Is the CCSD density matrix that of any state? NaCCH with C1–C2 at 2.5 Å, (8e, 8o)

The model geometry is linear, with these bond lengths in Å: Na–C1 2.22; C1–C2 1.23; C2–H 1.08. From there C1–C2 is set to 2.5 Å, the pieces moving rigidly. H is the Coulomb Hamiltonian of 8 electrons in the 8 natural orbitals of a ¹A₁ CASSCF/cc-pVDZ solution, with 8 inner orbitals (6 a₁, 1 b₁, 1 b₂) kept full. This finite model is defined by its integrals in double precision, and its lower bounds say nothing about the continuum.

Orbitals (C2v labels; main atomic weights):
1 (a₁): σ(C2–H); H 1s 42%, C2 2s 40%
2 (a₁): σ(C1–C2); C1 2p 35%, C2 2p 32%, C2 2s 28%
3 (b₁), 4 (b₂): π(C1–C2); C1 2p 49%, C2 2p 48%
5 (b₁), 6 (b₂): π*(C1–C2); C2 2p 51%, C1 2p 47%
7 (a₁): σ*(C1–C2); C1 2p 53%, C2 2s 19%
8 (a₁): σ*(C2–H); H 1s 52%, C2 2p 33%

The determinant Φ with occupations |22220000⟩ lies at −237.5028 hartree. E is H's lowest singlet eigenvalue, in millihartree (mEh) from there, and −E will be called the correlation energy. Which positivity conditions do the CCSD moments break, and does that take the CCSD energy below E?

Energy bounds are rounded outwards (lower ones down, upper ones up), and the Hartree–Fock, MP2, CCSD and CCSD(T) energies towards E. The bounds' gaps, and the percentages that follow, come from the printed numbers.

⟨H⟩ is linear in the one- and two-electron density matrices (the moments), so its minimum under conditions that every state obeys is a lower bound, here certified in interval arithmetic. The minimizing moments are called the optimum. With annihilators a, occupations n = a†a and their total N, ⟨B†B⟩ ≥ 0 for any linear combination B of monomials aa (D), a†a† (Q) or a†a (G). For aaa (T1) or a†aa (T2), the three-electron terms cancel in ⟨B†B + BB†⟩ ≥ 0. The moments are spin-invariant, and obey the sum rules ⟨X(N − 8)⟩ = ⟨XS_z⟩ = 0 for X = 1 or a†a.

Full CI (492 ¹A₁ functions) gives a state Ψ with the leading weights |22220000⟩ 0.266, |22111100⟩ 0.150, |22022000⟩ 0.122, |22200200⟩ 0.122, |22002200⟩ 0.064, |21210110⟩ 0.052. Ψ proves E ≤ −407.41 and is numerically exact, so a lower bound's gap to that is its own slack. MP2, CCSD (iterated from the CISD amplitudes) and CCSD(T) are floating-point values for the same H, on the restricted Hartree–Fock solution that Φ relaxes to. Its HOMO–LUMO gap is 0.28 hartree. In mEh from Φ, it lies at −136.84, MP2 at −204.20, CCSD at −363.38 and CCSD(T) at −511.60. Counted from Hartree–Fock, as is usual, the correlation energy would be only 270.57 mEh, and the shares of −E below would be 1.5 times as large.

The CCSD moments are symmetrized matrix elements between its left (Λ) and right states. They obey the sum rules and give its energy, but since the two states differ, squares need not be positive. Like the optima, they are uncertified. In this selection, n with no arrow counts both spins, and S is an orbital's spin.
rounded mean of | Ψ | CCSD | DQG+T1+T2 | DQG
n₁ | 1.979 | 1.981 | 1.978 | 1.968
n₂ | 1.639 | 1.871 | 1.644 | 1.693
n₃ | 1.236 | 1.737 | 1.267 | 1.305
n₄ | 1.236 | 1.633 | 1.267 | 1.305
n₅ | 0.764 | 0.300 | 0.732 | 0.682
n₆ | 0.764 | 0.341 | 0.732 | 0.682
n₇ | 0.363 | 0.119 | 0.360 | 0.335
n₈ | 0.020 | 0.017 | 0.022 | 0.030
a†₅↑a†₅↓a₃↓a₃↑ | −0.349 | −0.535 | −0.348 | −0.313
a†₇↑a†₇↓a₂↓a₂↑ | −0.257 | −0.189 | −0.254 | −0.266
a†₈↑a†₈↓a₁↓a₁↑ | −0.071 | −0.068 | −0.072 | −0.089
S₃·S₄ | −0.094 | −0.387 | −0.095 | −0.113
S₃·S₆ | −0.078 | 0.220 | −0.071 | −0.137

An eigenvalue is the least value of a condition's mean square over B with coefficients of norm 1. For the CCSD moments:
condition | eigenvalue | its operator B
D | −0.41 | 0.88 a₅↓a₅↑ + 0.42 a₃↓a₃↑ − 0.20 a₆↓a₆↑ + …
Q | −0.43 | 0.88 a†₃↑a†₃↓ + 0.43 a†₅↑a†₅↓ − 0.18 a†₄↑a†₄↓ + …
G | −0.73 | 0.42 a†₃↑a₅↑ + 0.42 a†₃↓a₅↓ − 0.32 a†₄↑a₆↑ − 0.32 a†₄↓a₆↓ − 0.31 n₅↑ + …
T1 | −0.73 | 0.63 a₅↓a₅↑a₄↑ + 0.41 a₆↑a₅↓a₅↑ + 0.37 a₆↑a₃↓a₃↑ + 0.32 a₆↑a₅↑a₃↓ + 0.22 a₅↓a₄↑a₃↑ + …
T2 | −1.2 | 0.45 a†₃↓a₅↓a₄↑ − 0.29 a†₃↓a₅↑a₄↓ − 0.27 n₃↓a₆↑ + 0.25 n₅↓a₆↑ + 0.25 a†₅↓a₆↑a₃↓ + …

CCSD violates D, for example on orbitals 3 [π(C1–C2)] and 5 [π*(C1–C2)]. Take B₁ = a₃↓a₃↑ and B₂ = a₅↓a₅↑.
rounded mean of | Ψ | CCSD
B₁†B₁ = n₃↑n₃↓ | 0.488 | 0.618
B₂†B₂ = n₅↑n₅↓ | 0.252 | −0.101
B₁†B₂ = a†₃↑a†₃↓a₅↓a₅↑ | −0.349 | −0.535
The last column's −0.101 for B₂ is already impossible, and the cross term makes it worse. For B = B₁ + B₂, ⟨B†B⟩ = 0.618 − 0.101 − 2×0.535 = −0.553, against 0.042 in Ψ.

CCSD violates Q, for example on orbitals 3 [π(C1–C2)] and 5 [π*(C1–C2)]. Take B₁ = a†₅↑a†₅↓ and B₂ = a†₃↑a†₃↓.
rounded mean of | Ψ | CCSD
B₁†B₁ = (1−n₅↑)(1−n₅↓) = 1 − n₅↑ − n₅↓ + n₅↑n₅↓ | 0.488 | 0.600
B₂†B₂ = (1−n₃↑)(1−n₃↓) = 1 − n₃↑ − n₃↓ + n₃↑n₃↓ | 0.252 | −0.119
B₁†B₂ = a₅↓a₅↑a†₃↑a†₃↓ = a†₃↑a†₃↓a₅↓a₅↑ | −0.349 | −0.535
The last column's −0.119 for B₂ is already impossible, and the cross term makes it worse. For B = B₁ + B₂, ⟨B†B⟩ = 0.600 − 0.119 − 2×0.535 = −0.589, against 0.042 in Ψ.

CCSD violates G, for example on orbitals 3 [π(C1–C2)] and 5 [π*(C1–C2)]. Take B₁ = a†₅↑a₃↓ and B₂ = a†₃↑a₅↓.
rounded mean of | Ψ | CCSD
B₁†B₁ = n₃↓(1−n₅↑) = n₃↓ − n₃↓n₅↑ | 0.573 | 0.642
B₂†B₂ = (1−n₃↑)n₅↓ = n₅↓ − n₃↑n₅↓ | 0.337 | −0.077
B₁†B₂ = a†₃↓a₅↑a†₃↑a₅↓ = −a†₃↑a†₃↓a₅↓a₅↑ | 0.349 | 0.535
The last column's −0.077 for B₂ is already impossible, and the cross term makes it worse. For B = B₁ − B₂, ⟨B†B⟩ = 0.642 − 0.077 − 2×0.535 = −0.505, against 0.212 in Ψ.

CCSD violates T1, for example on orbitals 3 [π(C1–C2)], 5 [π*(C1–C2)] and 8 [σ*(C2–H)]. Take B₁ = a₈↑a₅↓a₅↑ and B₂ = a₈↑a₃↓a₃↑ (braces are anticommutators).
rounded mean of | Ψ | CCSD
{B₁†, B₁} = n₅↑n₅↓n₈↑ + (1−n₅↑)(1−n₅↓)(1−n₈↑) = 1 − n₅↑ − n₅↓ − n₈↑ + n₅↑n₅↓ + n₅↑n₈↑ + n₅↓n₈↑ | 0.486 | 0.587
{B₂†, B₂} = n₃↑n₃↓n₈↑ + (1−n₃↑)(1−n₃↓)(1−n₈↑) | 0.254 | −0.107
{B₁†, B₂} = [n₈↑ + (1−n₈↑)]a†₅↑a†₅↓a₃↓a₃↑ = a†₅↑a†₅↓a₃↓a₃↑ | −0.349 | −0.535
The last column's −0.107 for B₂ is already impossible, and the cross term makes it worse. For B = B₁ + B₂, ⟨B†B + BB†⟩ = 0.587 − 0.107 − 2×0.535 = −0.590, against 0.042 in Ψ.

CCSD violates T2, for example on orbitals 1 [σ(C2–H)], 3 [π(C1–C2)] and 5 [π*(C1–C2)]. Take B₁ = a†₁↓a₅↓a₅↑ and B₂ = a†₁↓a₃↓a₃↑.
rounded mean of | Ψ | CCSD
{B₁†, B₁} = (1−n₁↓)n₅↑n₅↓ + n₁↓(1−n₅↑)(1−n₅↓) = n₁↓ − n₁↓n₅↑ − n₁↓n₅↓ + n₅↑n₅↓ | 0.486 | 0.588
{B₂†, B₂} = (1−n₁↓)n₃↑n₃↓ + n₁↓(1−n₃↑)(1−n₃↓) | 0.254 | −0.106
{B₁†, B₂} = [(1−n₁↓) + n₁↓]a†₅↑a†₅↓a₃↓a₃↑ = a†₅↑a†₅↓a₃↓a₃↑ | −0.349 | −0.535
The last column's −0.106 for B₂ is already impossible, and the cross term makes it worse. For B = B₁ + B₂, ⟨B†B + BB†⟩ = 0.588 − 0.106 − 2×0.535 = −0.588, against 0.042 in Ψ.

The lower bounds L are:
conditions | L | gap over −E | seconds
DQ | −2194.55 | 439% | 0.06
DQG | −432.98 | 6.3% | 0.1
DQG+T1 | −416.25 | 2.2% | 0.2
DQG+T1+T2 | −409.95 | 0.62% | 1.5
Each comes with an identity ⟨H⟩ − L = a sum of squares, which holds for any moments that obey the sum rules. Split by condition, the certificates found give, in mEh:
certificate | moments | D | Q | G | T1 | T2 | rounding | ⟨H⟩ − L
DQ | Ψ | 879.54 | 907.60 | – | – | – | 0.00 | 1787.14
DQ | CCSD | 867.84 | 963.33 | – | – | – | 0.00 | 1831.17
DQG | Ψ | 2.62 | 3.23 | 19.71 | – | – | 0.01 | 25.57
DQG | CCSD | 6.13 | 17.52 | 45.95 | – | – | 0.00 | 69.60
DQG+T1 | Ψ | 0.12 | 0.67 | 3.44 | 4.60 | – | 0.01 | 8.84
DQG+T1 | CCSD | −1.27 | 9.25 | 27.75 | 17.13 | – | 0.01 | 52.87
DQG+T1+T2 | Ψ | 0.16 | 0.36 | 0.47 | 0.17 | 1.38 | 0.00 | 2.54
DQG+T1+T2 | CCSD | −12.44 | 5.17 | 13.10 | 4.43 | 36.31 | 0.00 | 46.57

CCSD is at least 44.03 mEh above E (about 11% of −E), although no state has its moments. DQG already shows that CCSD(T) is below E, and DQG+T1+T2 puts it at least 101.65 mEh below (about 25% of −E). MP2 is at least 203.21 mEh above E (about 50% of −E).